A one-dimensional mixture of four Bose gases with contact repulsion

Spinless particles fill an infinite line, with ħ = 1, total density 1 and pair potentials λc δ(x − x′). We bound the ground-state energy per particle, E, at λ = 0.02, 0.2, 1 and 5.

Species | Density | Mass | c with A | c with B | c with C | c with D
A (boson) | 0.4 | 1 | 2 | 2 | 1 | 0
B (boson) | 0.1 | 5 | 2 | 2 | 2 | 2
C (boson) | 0.2 | 1 | 1 | 2 | 2 | 2
D (boson) | 0.3 | 5 | 0 | 2 | 2 | 4

Bounds on E and e(γ) are rounded outwards (lower ones down, upper ones up). Gaps come from the printed numbers.

A Lieb–Liniger gas of density n, inverse mass μ and coupling g has the energy density μn³e(γ)/2, with γ = g/(μn). Here e rises from γ at weak coupling to π²/3, and is enclosed from its integral equation, at the unrounded γ. The lowest state of any symmetry is bosonic, so this is a lower bound for any set of species that share μ and g. Split H into such pieces, where the μ's of those that hold a species add to at most its 1/mass, and the g's of those that hold a pair to at most its λc. The pieces' energies add to a lower bound.

λ | Piece | n | μ | g | γ | e(γ) ≥ | Energy
0.02 | ABC | 0.7 | 0.13 | 0.0199 | 0.219 | 0.1783 | 0.003975
0.02 | BCD | 0.6 | 0.065 | 0.02 | 0.513 | 0.3738 | 0.002624
0.02 | AC | 0.6 | 0.0057 | 0.000086 | 0.0251 | 0.02349 | 0.000014
0.02 | BD | 0.4 | 0.00017 | 0.000086 | 1.26 | 0.7623 | 0.000004
0.02 | A | 0.4 | 0.8643 | 0.020014 | 0.0579 | 0.05219 | 0.001443
0.02 | B | 0.1 | 0.00483 | 0.000014 | 0.0290 | 0.02694 | 7×10⁻⁸
0.02 | C | 0.2 | 0.7993 | 0.000014 | 0.0000876 | 0.00008474 | 3×10⁻⁷
0.02 | D | 0.3 | 0.13483 | 0.059914 | 1.48 | 0.8545 | 0.001555
So E ≥ 0.00961. Unused coupling: AB 0.0201, AC 0.000014, BC 0.0001, BD 0.019914, CD 0.02.
0.2 | ABC | 0.7 | 0.05 | 0.038 | 1.09 | 0.6804 | 0.00583
0.2 | BCD | 0.6 | 0.12 | 0.2 | 2.78 | 1.292 | 0.01674
0.2 | AC | 0.6 | 0.55 | 0.162 | 0.491 | 0.3603 | 0.02140
0.2 | BD | 0.4 | 0.03 | 0.162 | 13.5 | 2.509 | 0.00241
0.2 | A | 0.4 | 0.4 | 0.2 | 1.25 | 0.7557 | 0.00967
0.2 | D | 0.3 | 0.05 | 0.438 | 29.2 | 2.883 | 0.00195
So E ≥ 0.0580. Unused coupling: AB 0.362, BC 0.162, BD 0.038, CD 0.2.
1 | BCD | 0.6 | 0.2 | 1 | 8.33 | 2.177 | 0.0470
1 | AC | 0.6 | 0.72 | 1 | 2.31 | 1.154 | 0.0897
1 | A | 0.4 | 0.28 | 1 | 8.93 | 2.228 | 0.0200
So E ≥ 0.156. Unused coupling: AB 2, BB 1, BC 1, BD 1, CD 1, DD 3.
5 | ABC | 0.7 | 0.15 | 1.2 | 11.4 | 2.402 | 0.0618
5 | BCD | 0.6 | 0.05 | 1.8 | 60.0 | 3.081 | 0.0166
5 | AC | 0.6 | 0.65 | 3.77 | 9.67 | 2.286 | 0.1605
5 | CD | 0.5 | 0.146 | 3.23 | 44.2 | 3.012 | 0.0275
5 | A | 0.4 | 0.2 | 5.03 | 62.9 | 3.090 | 0.0198
5 | D | 0.3 | 0.004 | 14.97 | 12500 | 3.288 | 0.0002
So E ≥ 0.286. Unused coupling: AB 8.8, AC 0.03, BB 7, BC 7, BD 8.2, CD 4.97.

From above, a group of species shares one Lieb–Liniger wavefunction, with μ averaged over its particles and g over its pairs. Groups that overlap are independent, and add the mean field λc n n′ for each two of their species. Separate domains divide the line; n is then the density inside one, and its energy is weighted by its share.

λ | Group | Domain (share) | n | μ | g | γ | e(γ) ≤ | Energy
0.02 | A | 1 (0.88) | 5/11 | 1 | 0.04 | 0.0880 | 0.07743 | 0.003200
0.02 | C | 1 (0.88) | 5/22 | 1 | 0.04 | 0.176 | 0.1467 | 0.000758
0.02 | D | 1 (0.88) | 15/44 | 0.2 | 0.08 | 1.17 | 0.7213 | 0.002515
0.02 | B | 2 (0.12) | 5/6 | 0.2 | 0.04 | 0.240 | 0.1939 | 0.001347
Mean field adds 0.004545, so E ≤ 0.01237.
0.2 | A | 1 (0.63) | 40/63 | 1 | 0.4 | 0.630 | 0.4432 | 0.03573
0.2 | D | 1 (0.63) | 10/21 | 0.2 | 0.8 | 8.40 | 2.184 | 0.01486
0.2 | B | 2 (0.11) | 10/11 | 0.2 | 0.4 | 2.20 | 1.118 | 0.00924
0.2 | C | 3 (0.26) | 10/13 | 1 | 0.4 | 0.520 | 0.3783 | 0.02238
So E ≤ 0.0823.
1 | A | 1 (0.61) | 40/61 | 1 | 2 | 3.05 | 1.3652 | 0.1174
1 | D | 1 (0.61) | 30/61 | 0.2 | 4 | 40.7 | 2.9895 | 0.0217
1 | B | 2 (0.11) | 10/11 | 0.2 | 2 | 11.0 | 2.3771 | 0.0196
1 | C | 3 (0.28) | 5/7 | 1 | 2 | 2.80 | 1.2983 | 0.0662
So E ≤ 0.225.
5 | A | 1 (0.61) | 40/61 | 1 | 10 | 15.3 | 2.582 | 0.2220
5 | D | 1 (0.61) | 30/61 | 0.2 | 20 | 203 | 3.227 | 0.0234
5 | B | 2 (0.09) | 10/9 | 0.2 | 10 | 45.0 | 3.017 | 0.0372
5 | C | 3 (0.3) | 2/3 | 1 | 10 | 15.0 | 2.572 | 0.1143
So E ≤ 0.397.

Method | λ = 0.02 | λ = 0.2 | λ = 1 | λ = 5
E ≥, pieces of one species (0.03 s per λ) | 0.00569 | 0.0316 | 0.074 | 0.111
E ≥, pieces of up to two species (0.1 s) | 0.00911 | 0.0550 | 0.150 | 0.278
E ≥, pieces of up to three species (0.1 s) | 0.00961 | 0.0580 | 0.156 | 0.286
E ≥, pieces of up to four species (0.1 s) | 0.00961 | 0.0580 | 0.156 | 0.286
E ≤, all independent | 0.01330 | 0.1077 | 0.455 | 2.012
E ≤, one group | 0.01406 | 0.1145 | 0.388 | 0.815
E ≤, all apart | 0.02128 | 0.1479 | 0.416 | 0.753
E ≤, best grouping | 0.01237 | 0.0823 | 0.225 | 0.397
best gap/upper bound | 22% | 30% | 31% | 28%